Adsorbed layer on the square lattice, with a hard core, V₅ and V₆

The infinite square lattice consists of the integer points (x, y), with metric R² = x² + y². Each site has an occupation n = 0 or 1, and H = Σ V nᵢnⱼ, counting each pair once, with couplings labelled by symmetry class. No two particles may form a pair of class 1, 2, 3 or 4. The particles model adatoms on the hollow sites of an fcc(100) face, ignoring any lower symmetry of the substrate.

class | R² | example | pairs per site
1 | 1 | (0,0) to (1,0) | 2
2 | 2 | (0,0) to (1,1) | 2
3 | 4 | (0,0) to (2,0) | 2
4 | 5 | (0,0) to (2,1) | 4
5 | 8 | (0,0) to (2,2) | 2
6 | 9 | (0,0) to (3,0) | 2

Bound the least energy per site E₀ at each coverage θ from 0 to close packing, for (V₅, V₆) = (1, −1) and (4, 1).

With spatial averages θ = ⟨n⟩ and P = ⟨nᵢnⱼ⟩, the energy per site is E = 2V₅P₅ + 2V₆P₆. An inequality that holds in every state of a small cluster can be averaged over all the cluster's symmetry images. That makes it a linear constraint on these moments in any configuration, periodic or not. Below, a, b, c, … are the values on a cluster's sites, in order, and brackets give the classes of their pairs. Coexisting domains of two structures attain the chord between their points (θ, E). Kanamori's method proves a chord to be E₀ by writing E minus the chord as a sum of nonnegative terms.

For (1, −1), E = 2P₅ − 2P₆. A search of periodic cells suggests these structures, with moments (θ, P₅, P₆):
I: the empty lattice; (0, 0, 0); E = 0
II: particles only at (0,0), with periods (3,0), (0,3) (9-site 3×3 cell); (1/9, 0, 1/9); E = −2/9
III: particles only where 3x − y ≡ 0 mod 8 (8-site cell); (1/8, 1/16, 0); E = 1/8

On the triangle a (0,0), b (3,0), c (1,2) [ac excluded; bc in class 5; ab in 6], the integer N = a−b+c has ⟨N⟩ = θ and ⟨N²⟩ = 3θ − 2P₅ − 2P₆, so N(N−1) ≥ 0 gives L₁ = θ − P₅ − P₆ ≥ 0.
Chord I–II is exact, as E + 2θ = 2L₁ + 4P₅ ≥ 0.
On the 9-site cluster a (0,0), b (1,0), c (2,0), d (0,1), e (1,1), f (2,1), g (0,2), k (1,2), l (2,2) [ab, ac, ad, ae, af, ag, ak, bc, bd, be, bf, bg, bk, bl, cd, ce, cf, ck, cl, de, df, dg, dk, dl, ef, eg, ek, el, fg, fk, fl, gk, gl, kl excluded; al, cg in 5], N = a+b+c+d+e+f+g+k+l has ⟨N⟩ = 9θ and ⟨N²⟩ = 9θ + 4P₅, so (N−1)(N−2) ≥ 0 gives L₂ = 1 − 9θ + 2P₅ ≥ 0.
On a (−1,0), b (0,0), c (1,0), d (2,0), e (−1,1), f (0,1), g (1,1), k (2,1), l (0,2), m (1,2), o (2,2), add these lines, whose means follow the arrows:
  d − (b + c + e + f + g + k + l + m + o) → −8θ
  bo − dl → 0, in class 5
  ek − 2ad → −P₆
  eo − de → 0, in a further class 7, with R² = 10
Over 21 allowed states the least sum is −1, so L₃ = 1 − 8θ − P₆ ≥ 0.
Chord II–III is exact, as E − (25θ − 3) = L₂ + 2L₃ ≥ 0.
Also 1/8 − θ = (1/8)L₃ + (1/8)P₆, so III is close-packed.

So at chemical potential μ the ground state has θ = 1/9 for −2 < μ < 25. A linear program at fixed θ also bounds E₀, starting from the range that the one-site moment leaves each term alone (Fréchet's inequalities). The table gives its bound at the θ of II and III as larger clusters are admitted, and the worst gap there, relative to |E| = 2/9 of II.

θ | 1/9 | 1/8 | gap
each term alone (Fréchet) | −2/9 | −1/4 | 169%
plus L on ≤ 3 sites | −2/9 | −1/4 | 169%
plus L on ≤ 9 sites | −2/9 | 0 | 56%
plus L on ≤ 11 sites | −2/9 | 1/8 | 0

For (4, 1), E = 8P₅ + 2P₆. The candidates are:
I: θ = 0, E = 0
IV: particles only where 3x − y ≡ 0 mod 10 (10-site √10×√10 cell); (1/10, 0, 0); E = 0
V: particles only where 3x − y ≡ 0 mod 9 (9-site cell); (1/9, 0, 1/18); E = 1/9
III: θ = 1/8, E = 1/2

Chord I–IV is exact, as E = 8P₅ + 2P₆ ≥ 0.
On a (0,−1), b (1,−1), c (−1,0), d (0,0), e (1,0), f (2,0), g (−1,1), k (0,1), l (1,1), m (2,1), o (0,2), p (1,2), r (2,2), add:
  −(a + c + d + e + f + k + l + m + o + p) → −10θ
  am + bg + cp + fo → 4P₅
  ao + cf → 2P₆
  ap + cm − (br + gr) → 0, in class 7
Over 32 allowed states the least sum is −1, so L₄ = 1 − 10θ + 4P₅ + 2P₆ ≥ 0.
Chord IV–V is exact, as E − (10θ − 1) = L₄ + 4P₅ ≥ 0.
Chord V–III is exact, as E − (28θ − 3) = 2L₂ + L₄ ≥ 0.
So θ = 1/10 for 0 < μ < 10 and θ = 1/9 for 10 < μ < 28.

The searches whose results were kept took 0.2 s, with candidate clusters and inequalities already listed.